Which excitation classes a density-matrix bound needs: HNCHNC with its H1–N1–C1–N2 dihedral at 30°, (8e, 7o)

The model geometry is planar Cs, with these bond lengths in Å: C1–N1 1.26; C1–N2 1.39; C2–N2 1.18; N1–H1 1.02; C1–H2 1.10. Angles: C1–N2–C2 180°, N2–C1–N1 127°, H2–C1–N1 121°, H1–N1–C1 112°. Dihedral: N2–C1–N1–H1 0°. From there the two halves turn rigidly about C1–N1, until the dihedral H1–N1–C1–N2 is 30°. H is the Coulomb Hamiltonian of 8 electrons in the 7 natural orbitals of a singlet CASSCF/cc-pVDZ solution, with 10 inner orbitals kept full. This finite model is defined by its integrals in double precision, and its lower bounds say nothing about the continuum.

Orbitals (main atomic weights):
1: on C2; C2 2s 66%, C2 2p 29%
2: π(C1–N2, C2–N2); N2 2p 64%, C2 2p 25%
3: π(C2–N2); N2 2p 67%, C2 2p 32%
4: π(C1–N1); N1 2p 53%, C1 2p 36%
5: π*(C1–N1); C1 2p 43%, N1 2p 41%
6: π*(C2–N2); C2 2p 66%, N2 2p 31%
7: π*(C2–N2); C2 2p 55%, N2 2p 32%

The determinant Φ with occupations |2222000⟩ lies at −185.7366 hartree. E is H's lowest singlet eigenvalue, in millihartree (mEh) from there, and −E will be called the correlation energy. If operators are sorted by whether each index is filled or empty in Φ, which classes tighten the lower bound?

Energy bounds are rounded outwards (lower ones down, upper ones up). The gaps and percentages that follow come from the printed numbers.

⟨H⟩ is linear in the one- and two-electron density matrices (the moments), so its minimum under conditions that every state obeys is a lower bound, here certified in interval arithmetic. The minimizing moments are called the optimum. With annihilators a, occupations n = a†a and their total N, ⟨B†B⟩ ≥ 0 for any linear combination B of monomials aa (D), a†a† (Q) or a†a (G). For aaa (T1) or a†aa (T2), the three-electron terms cancel in ⟨B†B + BB†⟩ ≥ 0. The moments are spin-invariant, and obey the sum rules ⟨X(N − 8)⟩ = ⟨XS_z⟩ = 0 for X = 1 or a†a.

Full CI (490 singlet functions) gives a state Ψ with the leading weights |2222000⟩ 0.900, |2220200⟩ 0.038, |2112011⟩ 0.014, |2202020⟩ 0.013, |2022002⟩ 0.0072, |2121101⟩ 0.0035 and occupations 1.985, 1.955, 1.950, 1.903, 0.098, 0.058, 0.053. Ψ proves E ≤ −110.933 and is numerically exact, so a lower bound's gap to that is its own slack. DQG gives E ≥ −119.00 in 0.3 s, a gap of 8.067 mEh, or 7.3% of the correlation energy.

Write o for an annihilator on the filled orbitals 1, 2, 3 and 4, and v for one on the empty 5, 6 and 7. The column Φ has ⟨B†B⟩, or ⟨B†B + BB†⟩, in Φ for a monomial B on distinct spin orbitals. Moments are uncertified. Barring one class of monomials from the B of DQG gives:
class | monomials | Φ | E ≥ without it | factor on the gap
oo (D) | C(8,2) = 28 | 1 | −120.89 | ×1.23
ov (D) | 8×6 = 48 | 0 | −119.25 | ×1.03
vv (D) | C(6,2) = 15 | 0 | −120.89 | ×1.23
o†o† (Q) | C(8,2) = 28 | 0 | −132.7 | ×2.70
o†v† (Q) | 8×6 = 48 | 0 | −123.94 | ×1.61
v†v† (Q) | C(6,2) = 15 | 1 | −132.3 | ×2.65
o†o (G) | 8×8 = 64 | 0 | −232.4 | ×15.1
o†v (G) | 8×6 = 48 | 0 | −373 | ×32.5
v†o (G) | 6×8 = 48 | 1 | −350 | ×29.6
v†v (G) | 6×6 = 36 | 0 | −224.6 | ×14.1

Without oo, the optimum violates D, for example on orbitals 4 [π(C1–N1)], 5 [π*(C1–N1)] and 6 [π*(C2–N2)]. Take B₁ = a₄↓a₄↑, B₂ = a₅↓a₅↑ and B₃ = a₆↓a₆↑.
rounded mean of | Ψ | optimum
B₁†B₁ = n₄↑n₄↓ | 0.9467 | 0.9475
B₂†B₂ = n₅↑n₅↓ | 0.0429 | 0.0458
B₃†B₃ = n₆↑n₆↓ | 0.0183 | 0.0197
B₁†B₂ = a†₄↑a†₄↓a₅↓a₅↑ | −0.1955 | −0.2020
B₁†B₃ = a†₄↑a†₄↓a₆↓a₆↑ | −0.0018 | 0.0009
B₂†B₃ = a†₅↑a†₅↓a₆↓a₆↑ | 0.0013 | −0.0143
For B = B₁ + 4B₂ + 2B₃, the last column gives ⟨B†B⟩ = 0.9475 + 16×0.0458 + 4×0.0197 − 8×0.2020 + 4×0.0009 − 16×0.0143 = −0.0821, against 0.1559 in Ψ.

Without o†o†, the optimum violates Q, for example on orbitals 1 [on C2], 2 [π(C1–N2, C2–N2)] and 7 [π*(C2–N2)]. Take B₁ = a†₇↑a†₇↓, B₂ = a†₂↑a†₂↓ and B₃ = a†₁↑a†₁↓.
rounded mean of | Ψ | optimum
B₁†B₁ = (1−n₇↑)(1−n₇↓) = 1 − n₇↑ − n₇↓ + n₇↑n₇↓ | 0.960 | 0.954
B₂†B₂ = (1−n₂↑)(1−n₂↓) = 1 − n₂↑ − n₂↓ + n₂↑n₂↓ | 0.010 | 0.009
B₃†B₃ = (1−n₁↑)(1−n₁↓) = 1 − n₁↑ − n₁↓ + n₁↑n₁↓ | 0.008 | 0.006
B₁†B₂ = a₇↓a₇↑a†₂↑a†₂↓ = a†₂↑a†₂↓a₇↓a₇↑ | −0.087 | −0.117
B₁†B₃ = a₇↓a₇↑a†₁↑a†₁↓ = a†₁↑a†₁↓a₇↓a₇↑ | −0.047 | −0.083
B₂†B₃ = a₂↓a₂↑a†₁↑a†₁↓ = a†₁↑a†₁↓a₂↓a₂↑ | 0.006 | −0.007
For B = B₁ + 3B₂ + 3B₃, the last column gives ⟨B†B⟩ = 0.954 + 9×0.009 + 9×0.006 − 6×0.117 − 6×0.083 − 18×0.007 = −0.237, against 0.426 in Ψ.

Without o†v, the optimum violates G, for example on orbitals 2 [π(C1–N2, C2–N2)], 3 [π(C2–N2)] and 6, 7 [π*(C2–N2)]. Take B₁ = a†₆↓a₃↓, B₂ = a†₇↓a₂↓ and B₃ = a†₃↑a₆↑.
rounded mean of | Ψ | optimum
B₁†B₁ = n₃↓(1−n₆↓) = n₃↓ − n₃↓n₆↓ | 0.971 | 0.874
B₂†B₂ = n₂↓(1−n₇↓) = n₂↓ − n₂↓n₇↓ | 0.969 | 0.866
B₃†B₃ = (1−n₃↑)n₆↑ = n₆↑ − n₃↑n₆↑ | 0.025 | 0.122
B₁†B₂ = a†₃↓a₆↓a†₇↓a₂↓ = −a†₃↓a†₇↓a₆↓a₂↓ | −0.016 | −0.005
B₁†B₃ = a†₃↓a₆↓a†₃↑a₆↑ = a†₃↑a†₃↓a₆↓a₆↑ | −0.116 | −0.318
B₂†B₃ = a†₂↓a₇↓a†₃↑a₆↑ = −a†₂↓a†₃↑a₇↓a₆↑ | 0.068 | 0.257
For B = B₁ − B₂ + 3B₃, the last column gives ⟨B†B⟩ = 0.874 + 0.866 + 9×0.122 + 2×0.005 − 6×0.318 − 6×0.257 = −0.602, against 1.093 in Ψ.

Now add one three-index class to DQG. An eigenvalue is the least value of a condition's mean square over B with coefficients of norm 1, here at the DQG optimum (– if above −10⁻⁵).
class | monomials | Φ | eigenvalue | E ≥ | gap closed
ooo (T1) | C(8,3) = 56 | 1 | – | −119.00 | 0%
oov (T1) | C(8,2)×6 = 168 | 0 | −0.0088 | −116.51 | 31%
ovv (T1) | 8×C(6,2) = 120 | 0 | −0.0048 | −118.52 | 6.0%
vvv (T1) | C(6,3) = 20 | 1 | – | −119.00 | 0%
o†oo (T2) | 8×C(8,2) = 224 | 0 | −0.0060 | −118.43 | 7.1%
o†ov (T2) | 8×8×6 = 384 | 0 | −0.0086 | −116.10 | 36%
o†vv (T2) | 8×C(6,2) = 120 | 1 | – | −119.00 | 0%
v†oo (T2) | 6×C(8,2) = 168 | 1 | – | −119.00 | 0%
v†ov (T2) | 6×8×6 = 288 | 0 | −0.0072 | −116.71 | 28%
v†vv (T2) | 6×C(6,2) = 90 | 0 | −0.0010 | −118.99 | 0.1%

Within o†ov, the DQG optimum violates T2, for example on orbitals 1 [on C2], 3 [π(C2–N2)] and 6 [π*(C2–N2)]. Take B₁ = a†₃↓a₆↑a₁↓ and B₂ = a†₁↑a₆↑a₃↑ (braces are anticommutators).
rounded mean of | Ψ | DQG
{B₁†, B₁} = n₁↓(1−n₃↓)n₆↑ + (1−n₁↓)n₃↓(1−n₆↑) = n₃↓ − n₁↓n₃↓ + n₁↓n₆↑ − n₃↓n₆↑ | 0.0188 | 0.0128
{B₂†, B₂} = (1−n₁↑)n₃↑n₆↑ + n₁↑(1−n₃↑)(1−n₆↑) | 0.0042 | 0.0043
{B₁†, B₂} = [n₆↑ + (1−n₆↑)]a†₁↑a†₁↓a₃↓a₃↑ = a†₁↑a†₁↓a₃↓a₃↑ | 0.0074 | 0.0099
In the last column the cross term's size exceeds the Cauchy–Schwarz limit √(0.0128×0.0043) = 0.0074. For B = B₁ − B₂, ⟨B†B + BB†⟩ = 0.0128 + 0.0043 − 2×0.0099 = −0.0027, against 0.0082 in Ψ. Alone, this 2×2 block gives E ≥ −118.87, closing 1.6% of the gap.

Two classes in the same B also bring their cross terms. The best six of the 21 pairs within T1 or T2:
pair | their separate shares | E ≥ | gap closed
o†ov with v†ov | 36% and 28% | −115.01 | 49%
o†ov with v†oo | 36% and 0% | −115.21 | 47%
o†oo with v†ov | 7.1% and 28% | −115.26 | 46%
oov with ovv | 31% and 6.0% | −115.45 | 44%
o†ov with v†vv | 36% and 0.1% | −115.52 | 43%
o†oo with o†ov | 7.1% and 36% | −115.64 | 42%

Across o†ov and v†oo, the DQG optimum violates T2, for example on orbitals 1 [on C2], 3 [π(C2–N2)] and 6 [π*(C2–N2)]. Take B₁ = a†₆↓a₃↑a₁↓ and B₂ = a†₃↓a₆↑a₁↓.
rounded mean of | Ψ | DQG
{B₁†, B₁} = n₁↓n₃↑(1−n₆↓) + (1−n₁↓)(1−n₃↑)n₆↓ = n₆↓ + n₁↓n₃↑ − n₁↓n₆↓ − n₃↑n₆↓ | 0.957 | 0.966
{B₂†, B₂} = n₁↓(1−n₃↓)n₆↑ + (1−n₁↓)n₃↓(1−n₆↑) | 0.019 | 0.013
{B₁†, B₂} = −[n₁↓ + (1−n₁↓)]a†₃↑a†₃↓a₆↓a₆↑ = −a†₃↑a†₃↓a₆↓a₆↑ | 0.116 | 0.125
In the last column the cross term's size exceeds the Cauchy–Schwarz limit √(0.966×0.013) = 0.112. For B = B₁ − 7B₂, ⟨B†B + BB†⟩ = 0.966 + 49×0.013 − 14×0.125 = −0.147, against 0.264 in Ψ. Alone, this 2×2 block gives E ≥ −118.91, closing 1.1% of the gap.

Across o†oo and v†ov, the DQG optimum violates T2, for example on orbitals 2 [π(C1–N2, C2–N2)], 3 [π(C2–N2)] and 6, 7 [π*(C2–N2)]. Take B₁ = a†₂↓a₃↓a₃↑ and B₂ = a†₇↑a₆↑a₃↑.
rounded mean of | Ψ | DQG
{B₁†, B₁} = (1−n₂↓)n₃↑n₃↓ + n₂↓(1−n₃↑)(1−n₃↓) = n₂↓ − n₂↓n₃↑ − n₂↓n₃↓ + n₃↑n₃↓ | 0.0269 | 0.0312
{B₂†, B₂} = n₃↑n₆↑(1−n₇↑) + (1−n₃↑)(1−n₆↑)n₇↑ | 0.0046 | −0.0002
{B₁†, B₂} = [n₃↑ + (1−n₃↑)]a†₃↓a†₇↑a₆↑a₂↓ = a†₃↓a†₇↑a₆↑a₂↓ | 0.0043 | 0.0049
The last column's −0.0002 for B₂ is already impossible, and the cross term makes it worse. For B = B₁ − 4B₂, ⟨B†B + BB†⟩ = 0.0312 − 16×0.0002 − 8×0.0049 = −0.0112, against 0.0661 in Ψ. Alone, this 2×2 block gives E ≥ −118.98, closing 0.2% of the gap.

From the best pair, classes are added according to the eigenvalue that they expose at the last optimum.
added | eigenvalue | spin-adapted operators | E ≥ | gap over −E | DQG gap closed | seconds
o†ov, v†ov | −0.0089 | 252 | −115.01 | 3.7% | 49% | 0.9
v†oo | −0.0030 | 318 | −114.27 | 3.0% | 59% | 1.4
v†vv | −0.0020 | 354 | −113.25 | 2.1% | 71% | 1.8
o†oo | −0.0013 | 442 | −111.816 | 0.80% | 89% | 4.4
o†vv | −0.00054 | 490 | −111.549 | 0.56% | 92% | 4.7
ooo, oov, ovv, vvv | not calculated | 637 | −111.546 | 0.55% | 92% | 5.6

With 40% of the operators, o†ov and v†ov bring 54% of what all of T1 and T2 bring.